Carrying a lower bound's operators from one geometry to the next: 4 electrons in 4 orbitals of aminoborane with its N–H5 and N–H6 bonds stretched to 2.50 Å

Aminoborane (BH₄N, SMILES BN), with its N–H5 and N–H6 bonds stretched from 1.01 to 2.50 Å. We keep 4 electrons in 4 atom-centred combinations of RHF/def2-SVP orbitals, and freeze the other 12. They are 1 = sp(N), 2 = p(N), 3 = s(H5), 4 = s(H6).

Let a_p and b_p remove an up and a down electron from orbital p, and E_pq = a_p†a_q + b_p†b_q. Then H = Σ h_pq E_pq + ½ Σ (pq|rs) (E_pq E_rs − δ_qr E_ps) is defined by these rounded integrals, with h_pq = h_qp and (pq|rs) = (qp|rs) = (rs|pq). Any others are set to zero. That can drop small repulsion integrals, apart from their mean field, which we add to h. With that and the rounding, this H is only a model of the active space. Energies are in millihartree.
h11 = −1895, h22 = −1522, h33 = −1074, h44 = −1074, h13 = −33, h14 = −33, h23 = −16, h24 = 16, h34 = −10
(11|11) = 772, (11|22) = 644, (11|33) = 232, (11|44) = 232, (22|22) = 707, (22|33) = 219, (22|44) = 219, (33|33) = 608, (33|44) = 132, (44|44) = 608
(12|12) = 89, (23|23) = 3, (24|24) = 3
(11|13) = −6, (11|14) = −6, (11|23) = −15, (11|24) = 15, (22|13) = −3, (22|14) = −3, (22|23) = −20, (22|24) = 20, (33|12) = 25, (33|13) = −8, (33|23) = −6, (33|34) = 13, (44|12) = −25, (44|14) = −8, (44|24) = 6, (44|34) = 13
(12|23) = 4, (12|24) = 4

E₀ is the lowest energy of this finite-basis H for 4 electrons with total spin 0. ⟨H⟩ is linear in the moments γ_pq = ⟨E_pq⟩ and Γ(pq|rs) = ⟨E_pq E_rs⟩ − δ_qr γ_ps, the spin-free one- and two-electron reduced density matrices (RDMs). As H is real, we can take the state to be real, with γ_pq = γ_qp and Γ(pq|rs) = Γ(rs|pq) = Γ(qp|sr). Minimizing ⟨H⟩ over all values of the moments that meet a chosen set of necessary conditions is a semidefinite program, and gives a lower bound (the variational 2-RDM method, or bootstrap).

Our operators are the excitations E_pq, the triplet excitations M_pq = √6 b_p†a_q, the singlet pairs S_pq = b_q a_p + b_p a_q, the triplet pairs T_pq = √6 a_q a_p, the hole pairs S† and T†, and c_p = √2 a_p and c†. The square roots only clear fractions. Averaging a state over all directions of its spin leaves γ and Γ unchanged, so we always do so, for trial states too. Then γ and Γ determine the averages of our operators' products. Normal ordering gives
⟨M_pq†M_rs⟩ = 3δ_pr γ_qs − Γ(qp|rs) − 2Γ(qs|rp)
⟨S_pq†S_rs⟩ = Γ(pr|qs) + Γ(ps|qr)
⟨T_pq†T_rs⟩ = Γ(pr|qs) − Γ(ps|qr)
For holes, add 2δ_pq w_rs + 2δ_rs w_pq − δ_ps w_rq − δ_rq w_ps to each Γ(pq|rs), where w = δ − γ.

The N-representability conditions that we impose are:
- Sum rules, two for the number of electrons and one for the total spin: Σ γ_pp = 4, Σ_r Γ(pq|rr) = 3γ_pq and Σ_r Γ(pr|rq) = 0.
- Box bounds: 0 ≤ γ_pp ≤ 2, 0 ≤ Γ(pp|qq) ≤ 4, and any other γ is within ±1 and Γ within ±2.
- ⟨A†A⟩ ≥ 0 for each single operator A above.
- The square O†O has ⟨O†O⟩ ≥ 0 for every real combination O of the operators in a chosen basis, so that their moment matrix ⟨A†B⟩ is positive semidefinite. It has a block for each type of operator, and the constant 1 counts as type E. Complete blocks give the P (S, T), Q (S†, T†) and G (E, M) conditions.

This H is small enough to diagonalize, so we do that first. To make a trial state, we take the main kets of the exact lowest state, and optimize and round their amplitudes. This trial state, which we don't normalize, gives an upper bound. In its kets, pq creates the singlet pair a_p†b_q† + a_q†b_p†, and pp creates a_p†b_p†.
ψ = 100|11 34⟩ − 15|11 23⟩ + 15|11 24⟩ + 15|13 24⟩ − 14|22 34⟩ − 10|13 44⟩ − 10|14 33⟩ + 7|12 34⟩ − 6|11 33⟩ − 6|11 44⟩ − 4|11 22⟩ − 3|13 22⟩ − 3|14 22⟩ + 2|12 33⟩ − 2|12 44⟩ − 2|23 44⟩ + 2|24 33⟩
Its energy is U ≈ −4142.167, and its correlation energy, counted from the determinant of its most occupied natural orbitals, is 196. The orbitals hold 1.91, 0.11, 0.99 and 0.99 electrons. By the gap we mean U minus the lower bound, and by a gain or loss a rise or fall of the lower bound. We also solve with complete blocks beforehand, and use that bound and E₀ to judge our progress and decide when to stop.

We start with an empty basis. The bound is then −5394.

At each step we look for single operators or small groups that would rule out the current minimizer, and shortlist them, mainly by cheap estimates that use ψ. We try each candidate by solving again, and keep the one that raises the bound most per operator. Those that we show or work through are picked afterwards: the winner, and a sample that favours large gains and violations. Choices are made before rounding, and ties or very near ties are broken arbitrarily. Gains, losses and computed bounds follow from the rounded gaps, so a very small gain or loss shows as zero. Moments, matrix entries, weights and other diagnostics are each rounded from unrounded values, so they can disagree in the last digits, or show as zero when small. Numbers are computed in floating point unless they are called proved. Proved bounds are rounded outwards, and the windows between them come from the printed numbers, as do percentages. By the minimizer we mean the optimal moments, taken near their analytic centre if they aren't unique.

In tables, O combines the new operators, and perhaps some already in the basis, so that its square has a negative average at the minimizer.

Steps 1 and 2, showing only what we keep:
step | gap | add | O | ⟨O†O⟩ | in ψ | gain
1 | 1252 | S11, S22 | S11 + S22 | −8.0 | 2.8 | 178
2 | 1074 | S23, S24 | S22 − 0.9 S23 + 0.9 S24 | −18 | 0.2 | 153

The dual solution is a certificate: it writes ⟨H⟩ as the bound plus nonnegative terms, such as weighted squares. A term's slack is its value in ψ, so the slacks add up to the gap and show where the bound, or ψ, falls short. In a tight certificate, an operator's square can therefore have a large weight only if the operator nearly annihilates ψ. A certificate's split into squares isn't unique, so squares that we quote in different places can come from different splits.

Step 3. The gap is 921. We try 22 candidates, and show 6.
Terms with most slack, taking at most one from each block: 50(2 − Γ(12|44)) has 100; 50(2 + Γ(12|33)) has 99.
The off-diagonal moments that lower the minimizer's energy most, relative to ψ, are Γ(12|44) = 2 (0.00 in ψ; coefficient −50 in ⟨H⟩, counting every term with this moment), Γ(12|33) = −2 (−0.02 in ψ; coefficient 50 in ⟨H⟩) and γ14 = 1 (0.14 in ψ; coefficient −66 in ⟨H⟩).
Gains from some candidates: M13 and M14 → 55; M31, M32 and M34 → 48; S13 → 33; S33 → 30; S34 → 12; S44 → 30.
A larger group can help where its members can't. So when progress is slow, we may also add many of a block's operators at once, and repeatedly drop those that the certificate needs least. Of the groups along the way that are small enough for one step (never over 14) and keep over 15% of the gain that the pruning starts with, we take the one that gains most per operator. Blocks that are hardly violated or lack fewer than four operators are left out. A dash means that the operators added gain too little to be worth pruning, or that pruning left no such group.
block | lowest eigenvalue if complete | missing operators | gain from all | group left by pruning | its gain | per operator
E | −7.8 | 17 | 902 | 1, E11, E12, E13, E14, E22, E31, E32, E41, E42, E44 | 788 | 72
M | −19 | 16 | 690 | M12, M14, M24, M31, M32, M33, M34, M41, M42, M43, M44 | 614 | 56
S | −10 | 6 | 328 | S12, S13, S14, S33, S34, S44 | 328 | 55
S† | −8.9 | 10 | 392 | S11†, S12†, S13†, S14†, S22†, S23†, S24†, S33†, S34†, S44† | 392 | 39
T | −5.2 | 6 | 240 | T12, T13, T14, T23, T24, T34 | 240 | 40
T† | −5.2 | 6 | 240 | T12†, T13†, T14†, T23†, T24†, T34† | 240 | 40
c | −0.89 | 4 | 82 | – | – | –
c† | −0.89 | 4 | 73 | – | – | –
We keep the constant, E11, E12, E13, E14, E22, E31, E32, E41, E42 and E44.

Steps 4 to 14, showing only what we keep:
step | gap | add | O | ⟨O†O⟩ | in ψ | gain
4 | 132.9 | E21 | E21 + 0.9 E32 + 0.9 E42 | −5.9 | 2.0 | 46.0
5 | 86.9 | E23 | E32 + 0.9 E23 | −2.2 | 1.0 | 27.8
6 | 59.1 | E24 | E42 + 0.9 E24 + 0.5 E11 | −3.7 | 1.3 | 34.8
7 | 24.31 | S33 | S33 + 0.9 S22 | −1.2 | 0.14 | 8.01
8 | 16.30 | S44 | S44 + 0.9 S22 | −0.58 | 0.14 | 4.52
9 | 11.78 | S34 | S33 + 0.4 S34 | −0.35 | 0.24 | 1.87
10 | 9.91 | E34 | E14 + 0.6 E32 + 0.6 E44 − 0.5 E11 + 0.3 E34 | −0.16 | 0.14 | 1.74
11 | 8.17 | E43 | E12 + 0.3 E43 | −0.19 | 0.18 | 1.95
12 | 6.22 | S11†, S22† | S11† + 0.2 S22† | −0.10 | 0.019 | 2.28
13 | 3.94 | S13, S14 | S33 + S44 − 0.4 S13 − 0.4 S14 | −0.17 | 0.10 | 1.38
14 | 2.557 | S12 | S12 + 0.7 S33 − 0.7 S44 − 0.3 S13 + 0.3 S14 | −0.038 | 0.0019 | 0.216

With 28 operators added, the gap is 2.341. We stop here to keep the program small. The gap misses our target of 2.311 by a factor of about 1.013, so we loosen our targets for the later geometries by that factor. We try removing each operator in turn, but drop none.

The sum-of-squares certificate for the conditions that we chose, rounded to rational numbers and verified in exact arithmetic, proves E₀ ≥ −4144.509. These are some of its main squares:
weight | operator | slack
346 | E44 + 0.5 E11 + 0.5 E22 − 2 + … | 0.40
252 | E22 + 0.99 E11 − 0.11 E23 − 1.98 + … | 0.27
127 | E12 + 0.16 E21 + 0.08 E32 + 0.08 E42 + … | 0.41
48 | S11† + 0.16 S22† | 0.30
To see why E12 and E21 go together, note that E12|22 34⟩ = E21|11 34⟩. These kets have amplitudes −14 and 100 in ψ, so they cancel in E12 + 0.14 E21. Its square averages to 0.0051 in ψ, against 0.039 for E12 alone.
Note that S11†|22 34⟩ = S22†|11 34⟩. These kets have amplitudes −14 and 100 in ψ, so they cancel in S11† + 0.14 S22†. Its square averages to 0.0045 in ψ, against 0.072 for S11† alone.

With the trial state, we have proved −4144.509 ≤ E₀ ≤ −4142.167, a window of 2.342, or 1.2% of ψ's correlation energy. Our earlier diagonalization gave E₀ ≈ −4142.303, so the lower bound is off by 2.206 and the upper by 0.136.

The next geometry: 4 electrons in 4 orbitals of aminoborane with its N–H5 and N–H6 bonds stretched to 1.70 Å. We number each geometry's orbitals to match the last as well as we can, by their names, integrals and mean-field density, and carry each operator over by those numbers. H now has these integrals:
h11 = −2217, h22 = −1807, h33 = −1337, h44 = −1337, h13 = −126, h14 = −126, h23 = −79, h24 = 79, h34 = −35
(11|11) = 834, (11|22) = 675, (11|33) = 342, (11|44) = 342, (22|22) = 732, (22|33) = 320, (22|44) = 320, (33|33) = 658, (33|44) = 188, (44|44) = 658
(12|12) = 98, (13|13) = 5, (14|14) = 5, (23|23) = 8, (24|24) = 8
(11|13) = −14, (11|14) = −14, (11|23) = −14, (11|24) = 14, (11|34) = 9, (22|13) = −4, (22|14) = −4, (22|23) = −21, (22|24) = 21, (22|34) = 9, (33|12) = 45, (33|13) = −9, (33|23) = 4, (33|24) = 8, (44|12) = −45, (44|14) = −9, (44|23) = −8, (44|24) = −4
(12|23) = 12, (12|24) = 12, (13|14) = 2, (13|23) = 3, (14|24) = −3

As before, we first diagonalize H, solve with complete blocks, and make a trial state:
ψ = 100|13 24⟩ + 83|11 34⟩ − 80|11 23⟩ + 80|11 24⟩ − 62|11 22⟩ + 50|12 34⟩ − 45|13 22⟩ − 45|14 22⟩ − 39|13 44⟩ − 39|14 33⟩ − 34|11 33⟩ − 34|11 44⟩ − 28|22 34⟩ + 27|12 33⟩ − 27|12 44⟩ − 26|23 44⟩ + 26|24 33⟩ − 16|33 44⟩ − 15|22 33⟩ − 15|22 44⟩
Its energy is U ≈ −5085.322, and its correlation energy, counted from the determinant of its most occupied natural orbitals, is 78. The orbitals hold 1.42, 0.91, 0.84 and 0.84 electrons, each rounded separately.

With the same 28 operators, the bound is −5099.11 and the gap is 13.79. This is what removing some of them would lose, for the last H and for this one:
operator | loss before | loss now
E11 | 157.5 | 109.7
E12 | 17.64 | 38.1
E23 | 4.79 | 4.88
E34 | 0.328 | 1.83
E43 | 0.328 | 1.83
S13 | 0.70 | 10.23
S34 | 0.279 | 5.50
S44 | 5.00 | 28.5

Step 1. The gap is 13.79. We try 19 candidates, and show 6.
Off the diagonal, the energy is lowered most by Γ(12|21) = −0.75 (−0.70 in ψ; coefficient 98 in ⟨H⟩), Γ(12|12) = −0.089 (−0.074 in ψ; coefficient 98 in ⟨H⟩), γ13 = 0.591 (0.588 in ψ; coefficient −252 in ⟨H⟩) and γ14 = 0.591 (0.588 in ψ; coefficient −252 in ⟨H⟩).
add | O | ⟨O†O⟩ | in ψ | gain
M12, M21, M33, M44 | M12 + 0.7 M33 − 0.7 M44 + 0.4 M21 | −0.40 | 0.042 | 4.12
S23†, S24† | S22† + 0.8 S11† + 0.5 S23† − 0.5 S24† | −0.12 | 0.065 | 1.32
T13, T14, T23, T24 | T23 − T24 + 0.7 T13 + 0.7 T14 | −0.20 | 0.017 | 3.78
T13, T23 | T23 + 0.6 T13 | −0.061 | 0.0040 | 1.72
T14, T24 | T24 − 0.6 T14 | −0.061 | 0.0040 | 1.72
T12†, T13†, T23† | T13† + 0.8 T23† − 0.2 T12† | −0.092 | 0.011 | 1.95
We keep M12, M21, M33 and M44.

Step 2. The gap is 9.67. We try 22 candidates, and show 12.
Terms with most slack: the square of E12 − 0.86 E44 − 0.43 E11 + 1.72 + … with weight 151 has 3.0; the square of S33 − S44 − 0.8 S13 + 0.8 S14 + … with weight 21 has 1.2.
(a) The minimizer has Γ(11|11) = 0.86 (0.93 in ψ) and Γ(12|12) = −0.107 (−0.074 in ψ; coefficient 98 in ⟨H⟩). For A = S11†, B = S22†, C = S13† and D = S24†,
⟨A†A⟩ = 4 − 4γ11 + 2Γ(11|11) = 0.10
⟨A†B⟩ = 2Γ(12|12) = −0.21, ⟨B†B⟩ = 4 − 4γ22 + 2Γ(22|22) = 0.81
⟨A†C⟩ = −2γ13 + 2Γ(11|13) = −0.29, ⟨B†C⟩ = 2Γ(12|32) = 0.00, ⟨C†C⟩ = 2 − γ11 − γ33 + Γ(11|33) + Γ(13|31) = 0.74
⟨A†D⟩ = 2Γ(12|14) = 0.04, ⟨B†D⟩ = −2γ24 + 2Γ(22|24) = 0.69, ⟨C†D⟩ = Γ(12|34) + Γ(14|32) = 0.20, ⟨D†D⟩ = 2 − γ22 − γ44 + Γ(22|44) + Γ(24|42) = 1.12
So O = A + 0.5B + 0.4C − 0.4D has ⟨O†O⟩ = −0.21, against 0.025 in ψ.
Adding S13† and S24† gains 3.11, and separately they gain 0.76 and 0.18.
(b) The minimizer has Γ(11|11) = 0.86 (0.93 in ψ). For A = S11†, B = S14† and C = S23†,
⟨A†A⟩ = 4 − 4γ11 + 2Γ(11|11) = 0.098
⟨A†B⟩ = −2γ14 + 2Γ(11|14) = −0.287, ⟨B†B⟩ = 2 − γ11 − γ44 + Γ(11|44) + Γ(14|41) = 0.74
⟨A†C⟩ = 2Γ(12|13) = −0.04, ⟨B†C⟩ = Γ(12|43) + Γ(13|42) = −0.20, ⟨C†C⟩ = 2 − γ22 − γ33 + Γ(22|33) + Γ(23|32) = 1.12
So O = A + 0.4B + 0.1C has ⟨O†O⟩ = −0.026, against 0.075 in ψ.
Adding S14† and S23† gains 3.11, and separately they gain 0.76 and 0.18.
Gains from other candidates: M23 → 0.27; M24 → 0.27; M24 and M31 → 1.27; M31 → 0.24; M41 → 0.24; S13† → 0.76; S13†, S23† and S24† → 3.46; S14† → 0.76; S14†, S23† and S24† → 3.46; S44† → 0.02.
We keep S13† and S24†. The new certificate has S24† in the square of S11† + 0.41 S22† + 0.38 S13† − 0.32 S24†, with weight 26.

Steps 3 to 5, showing only what we keep:
step | gap | add | O | ⟨O†O⟩ | in ψ | gain
3 | 6.56 | S12†, S23† | S12† + 0.3 S23† + 0.3 S24† | −0.028 | 0.0074 | 1.27
4 | 5.29 | S14† | S11† + 0.5 S14† + 0.4 S22† + 0.3 S23† | −0.062 | 0.014 | 1.32
5 | 3.97 | S33† | S13† + S33† + 0.8 S11† + 0.4 S23† + 0.2 S14† | −0.059 | 0.023 | 0.21

With 10 operators added, the gap is 3.76. We stop here to keep the program small. The gap misses both our original target of 3.21 and the loosened one of 3.25. We try removing each operator in turn, but drop none.

The sum-of-squares certificate for the conditions that we chose, rounded to rational numbers and verified in exact arithmetic, proves E₀ ≥ −5089.08. These are some of its main squares:
weight | operator | slack
467 | E44 + 0.5 E22 + 0.5 E11 − 2.01 + … | 0.69
218 | E11 + 0.95 E22 − 0.34 E13 − 1.95 + … | 0.50
36 | S22 + 0.59 S24 − 0.42 S23 + 0.3 S11 + … | 0.16
26 | M12 − 0.62 M44 + 0.62 M33 + 0.39 M21 | 0.16
Note that E44|13 24⟩ = |13 24⟩. So this ket of ψ is annihilated by E44 − 1. Its square averages to 0.32 in ψ, against 1.0 for E44 alone.
Note that S22|11 22⟩ = S23|11 23⟩. These kets have amplitudes −62 and −80 in ψ, so they cancel in S22 − 0.78 S23. Its square averages to 0.19 in ψ, against 0.57 for S22 alone.

With the trial state, we have proved −5089.08 ≤ E₀ ≤ −5085.32, a window of 3.76, or 4.8% of ψ's correlation energy. Our earlier diagonalization gave E₀ ≈ −5085.36, so the lower bound is off by 3.72 and the upper by 0.04.

The next geometry: two N–H σ bonds of aminoborane with its N–H5 and N–H6 bonds stretched to 1.20 Å. The orbitals are now 1 = sp(N→H5), 2 = sp(N→H6), 3 = s(H5), 4 = s(H6). H now has these integrals:
h11 = −2235, h22 = −2235, h33 = −1530, h44 = −1530, h12 = −175, h13 = −312, h14 = −41, h23 = −41, h24 = −312, h34 = −29
(11|11) = 894, (11|22) = 715, (11|33) = 476, (11|44) = 362, (22|22) = 894, (22|33) = 362, (22|44) = 476, (33|33) = 755, (33|44) = 243, (44|44) = 755
(12|12) = 67, (13|13) = 14, (14|14) = 4, (23|23) = 4, (24|24) = 14
(11|12) = 28, (11|13) = −7, (11|14) = 18, (11|23) = 5, (11|24) = −26, (11|34) = −2, (22|12) = 28, (22|13) = −26, (22|14) = 5, (22|23) = 18, (22|24) = −7, (22|34) = −2, (33|12) = 17, (33|13) = 18, (33|14) = 11, (33|23) = −16, (33|24) = −5, (33|34) = −5, (44|12) = 17, (44|13) = −5, (44|14) = −16, (44|23) = 11, (44|24) = 18, (44|34) = −5
(12|13) = 4, (12|14) = −6, (12|23) = −6, (12|24) = 4, (13|23) = −2, (13|24) = 3, (14|24) = −2

As before, we first diagonalize H, solve with complete blocks, and make a trial state:
ψ = 50|11 24⟩ + 50|13 22⟩ + 50|13 24⟩ + 46|11 22⟩ + 33|11 44⟩ + 33|22 33⟩ + 28|13 44⟩ + 28|24 33⟩ + 14|33 44⟩ − 3|11 23⟩ − 3|11 34⟩ − 3|14 22⟩ − 3|22 34⟩ − 2|11 33⟩ + 2|12 34⟩ − 2|22 44⟩
Its energy is U ≈ −5988.196, and its correlation energy, counted from the determinant of its most occupied natural orbitals, is 48. The orbitals hold 1.20, 1.20, 0.80 and 0.80 electrons.

With the same 38 operators, the bound is −5995.90 and the gap is 7.70. This is what removing some of them would lose, for the last H and for this one:
operator | loss before | loss now
1 | 5.01 | 1.82
E14 | 26.9 | 0.62
E44 | 94.4 | 4.74
S12 | 5.69 | 2.27
S23 | 2.57 | 0.85
S24 | 5.26 | 12.77
S12† | 2.27 | 0.07
S13† | 1.44 | 1.01
S22† | 4.85 | 1.03

Step 1. The gap is 7.70. We try 22 candidates, and show 7.
Slack in each block or other part of the certificate, leaving out any that rounds to zero: single operators 1.2, E 2.2, S 2.2, S† 2.1.
Terms with most slack: the square of S23† − 0.91 S14† + 0.38 S13† + 0.34 S33† + … with weight 34 has 1.6; the square of E21 − 0.97 E12 − 0.64 E44 + 0.41 E11 + … with weight 66 has 1.3.
add | O | ⟨O†O⟩ | in ψ | gain
M11 | M11 + M33 | −0.033 | 0.011 | 2.22
M11, M13, M24 | M13 + 0.9 M24 − 0.5 M11 + 0.4 M44 | −0.10 | 0.041 | 4.80
M13 | M13 + 0.6 M33 + 0.1 M21 | −0.013 | 0.015 | 0.95
M22 | M22 + M44 | −0.033 | 0.011 | 2.22
S44† | S24† + 0.7 S44† + 0.6 S22† | −0.012 | 0.0056 | 0.25
T13†, T24† | T13† + T24† | −0.034 | 0.0040 | 1.26
T24†, T34† | T24† − 0.07 T34† | −0.0092 | 0.0076 | 0.88
We keep M11, which flips the spin in sp(N→H5). The sum M11 + M33 is √6 times the spin-lowering operator of sp(N→H5) and s(H5) together, whose spins largely cancel: its square averages to 0.011 in ψ, against 1.8 for M11 alone. The new certificate has M11 in the square of M11 + M33 − 0.04 M12 + 0.04 M21 + …, with weight 84.

Step 2. The gap is 5.48. We try 22 candidates, and show 8.
Slack by part: E 2.2, M 0.5, S 1.8, S† 1.0.
(a) The minimizer has Γ(24|24) = 0.342 (0.350 in ψ; coefficient 14 in ⟨H⟩) and Γ(22|22) = 0.592 (0.604 in ψ). For A = S24†, B = S22† and C = S44†,
⟨A†A⟩ = 2 − γ22 − γ44 + Γ(22|44) + Γ(24|42) = 1.2020
⟨A†B⟩ = −2γ24 + 2Γ(22|24) = −0.7011, ⟨B†B⟩ = 4 − 4γ22 + 2Γ(22|22) = 0.413
⟨A†C⟩ = −2γ24 + 2Γ(24|44) = −1.1901, ⟨B†C⟩ = 2Γ(24|24) = 0.6832, ⟨C†C⟩ = 4 − 4γ44 + 2Γ(44|44) = 1.181
So O = A + 0.7B + 0.6C has ⟨O†O⟩ = −0.0062, against 0.0015 in ψ.
Adding S44† gains 0.15.
(b) The minimizer has Γ(12|43) = −0.40 (−0.46 in ψ; coefficient 0 in ⟨H⟩) and Γ(13|42) = 0.99 (0.95 in ψ; coefficient 6 in ⟨H⟩). For A = M13, B = M24, C = M33 and D = M44,
⟨A†A⟩ = 3γ33 − 2Γ(11|33) − Γ(13|31) = 0.62
⟨A†B⟩ = −2Γ(12|43) − Γ(13|42) = −0.195, ⟨B†B⟩ = 3γ44 − 2Γ(22|44) − Γ(24|42) = 0.62
⟨A†C⟩ = −3Γ(13|33) = −1.05, ⟨B†C⟩ = −2Γ(23|34) − Γ(24|33) = 0.04, ⟨C†C⟩ = 3γ33 − 3Γ(33|33) = 1.80
⟨A†D⟩ = −Γ(13|44) − 2Γ(14|43) = 0.04, ⟨B†D⟩ = −3Γ(24|44) = −1.05, ⟨C†D⟩ = −Γ(33|44) − 2Γ(34|43) = 0.19, ⟨D†D⟩ = 3γ44 − 3Γ(44|44) = 1.81
So O = A + B + 0.5C + 0.5D has ⟨O†O⟩ = −0.17, against 0.025 in ψ.
Adding M13 and M24 gains 2.58, and separately they gain 0.42 and 0.49.
Gains from other candidates: M13 → 0.42; M24 → 0.49; M31 and M42 → 2.29; M42 → 0.15; T13 and T24 → 0.68; T13† and T24† → 0.68.
We keep M13 and M24. The operator M13 − 0.8 M11 takes an electron from the antibonding combination of s(H5) and sp(N→H5), φ3 − 0.8φ1 (where φ_p is orbital p), which holds only 0.03 electrons. So its square averages to only 0.083 in ψ, against 0.63 for M13 alone. The new certificate has M13 in the square of M13 + 0.71 M24 − 0.68 M11 + 0.37 M44 + …, with weight 29, and its cross terms with M13 supply −117 of the coefficient −624 of γ13 in ⟨H⟩.

Step 3. The gap is 2.901. We try 20 candidates, and show 9.
Terms with most slack: the square of E44 + 0.66 E22 − 0.38 E21 − 1.85 + … with weight 278 has 0.5; the square of M11 + 0.89 M33 + 0.27 M24 + 0.17 M44 + … with weight 106 has 0.5; the square of S12 − 0.7 S14 − 0.61 S23 + 0.38 S34 + … with weight 32 has 0.5.
(a) The minimizer has Γ(13|42) = 0.982 (0.954 in ψ; coefficient 6 in ⟨H⟩) and Γ(14|43) = −0.391 (−0.380 in ψ; coefficient 0 in ⟨H⟩). For A = M31, B = M42, C = M44 and D = M33,
⟨A†A⟩ = 3γ11 − 2Γ(11|33) − Γ(13|31) = 1.792
⟨A†B⟩ = −2Γ(12|43) − Γ(13|42) = −0.074, ⟨B†B⟩ = 3γ22 − 2Γ(22|44) − Γ(24|42) = 1.792
⟨A†C⟩ = −Γ(13|44) − 2Γ(14|43) = 0.031, ⟨B†C⟩ = 3γ24 − 3Γ(24|44) = 1.783, ⟨C†C⟩ = 3γ44 − 3Γ(44|44) = 1.789
⟨A†D⟩ = 3γ13 − 3Γ(13|33) = 1.782, ⟨B†D⟩ = −2Γ(23|34) − Γ(24|33) = 0.032, ⟨C†D⟩ = −Γ(33|44) − 2Γ(34|43) = 0.087, ⟨D†D⟩ = 3γ33 − 3Γ(33|33) = 1.788
So O = A + B − C − 0.9D has ⟨O†O⟩ = −0.063, against 0.039 in ψ.
Adding M31 and M42 gains 0.893, and separately they gain 0.234 and 0.424.
(b) The minimizer has Γ(14|32) = 0.025 (0.017 in ψ; coefficient 0 in ⟨H⟩) and γ44 = 0.807 (0.803 in ψ). For A = T24† and B = T13†,
⟨A†A⟩ = 6 − 3γ22 − 3γ44 + Γ(22|44) − Γ(24|42) = 0.003
⟨A†B⟩ = Γ(12|34) − Γ(14|32) = −0.014, ⟨B†B⟩ = 6 − 3γ11 − 3γ33 + Γ(11|33) − Γ(13|31) = 0.006
So O = A + 0.9B has ⟨O†O⟩ = −0.017, against 0.0036 in ψ.
Adding T13† and T24† gains 0.398.
(c) The minimizer has Γ(13|31) = 0.5933 (0.5899 in ψ; coefficient 14 in ⟨H⟩). For A = T13 and B = T34,
⟨A†A⟩ = Γ(11|33) − Γ(13|31) = 0.0031
⟨A†B⟩ = Γ(13|34) − Γ(14|33) = −0.0625, ⟨B†B⟩ = Γ(33|44) − Γ(34|43) = 0.96
So O = A + 0.07B has ⟨O†O⟩ = −0.00095, against 0.0031 in ψ.
Adding T13 and T34 gains 0.017.
Gains from other candidates: M22, M31 and M42 → 0.893; M31 → 0.234; M42 → 0.424; S44† → 0.125; T13 and T24 → 0.398; T12† and T24† → 0.017.
We keep M31 and M42. The operator M31 + 1.2 M11 puts an electron into the bonding combination of s(H5) and sp(N→H5), φ3 + 1.2φ1, which already holds 1.97 electrons. So its square averages to only 0.089 in ψ, against 1.8 for M31 alone. The new certificate has M31 in the square of M13 + 0.77 M33 − 0.62 M31 − 0.43 M11 + …, with weight 35, and its cross terms with M31 supply −99 of the coefficient −624 of γ13 in ⟨H⟩.

With 5 operators added, the gap is 2.008. We stop here, because the gap meets our loosened target of 2.457, and it meets the original one of 2.424 too. Complete blocks would leave 1.393. We try removing each operator in turn, and drop S14†, S23† and S33†, which add little. The gap is then 2.038.

The sum-of-squares certificate for the conditions that we chose, rounded to rational numbers and verified in exact arithmetic, proves E₀ ≥ −5990.234. These are some of its main squares:
weight | operator | slack
665 | E44 + 0.67 E22 + 0.33 E11 − 2 + … | 0.44
336 | E22 + 0.59 E11 − 0.46 E24 − 1.62 + … | 0.19
101 | M11 + 0.67 M33 + 0.33 M44 − 0.28 M13 + … | 0.31
43 | M44 + 0.87 M24 − 0.51 M42 + 0.49 M33 + … | 0.10

With the trial state, we have proved −5990.234 ≤ E₀ ≤ −5988.195, a window of 2.039, or 4.2% of ψ's correlation energy. Our earlier diagonalization gave E₀ ≈ −5988.455, so the lower bound is off by 1.779 and the upper by 0.260.

Here is a summary, with the gap that each H has if we give it the final basis, or complete blocks:
N–H5 in Å | gap at first | added | dropped | kept | gap then | with the final basis | with complete blocks
2.5 | 1252 | 28 | 0 | 28 | 2.341 | 1.976 | 1.337
1.7 | 13.79 | 10 | 0 | 38 | 3.76 | 5.62 | 1.970
1.2 | 7.70 | 5 | 3 | 40 | 2.038 | 2.038 | 1.393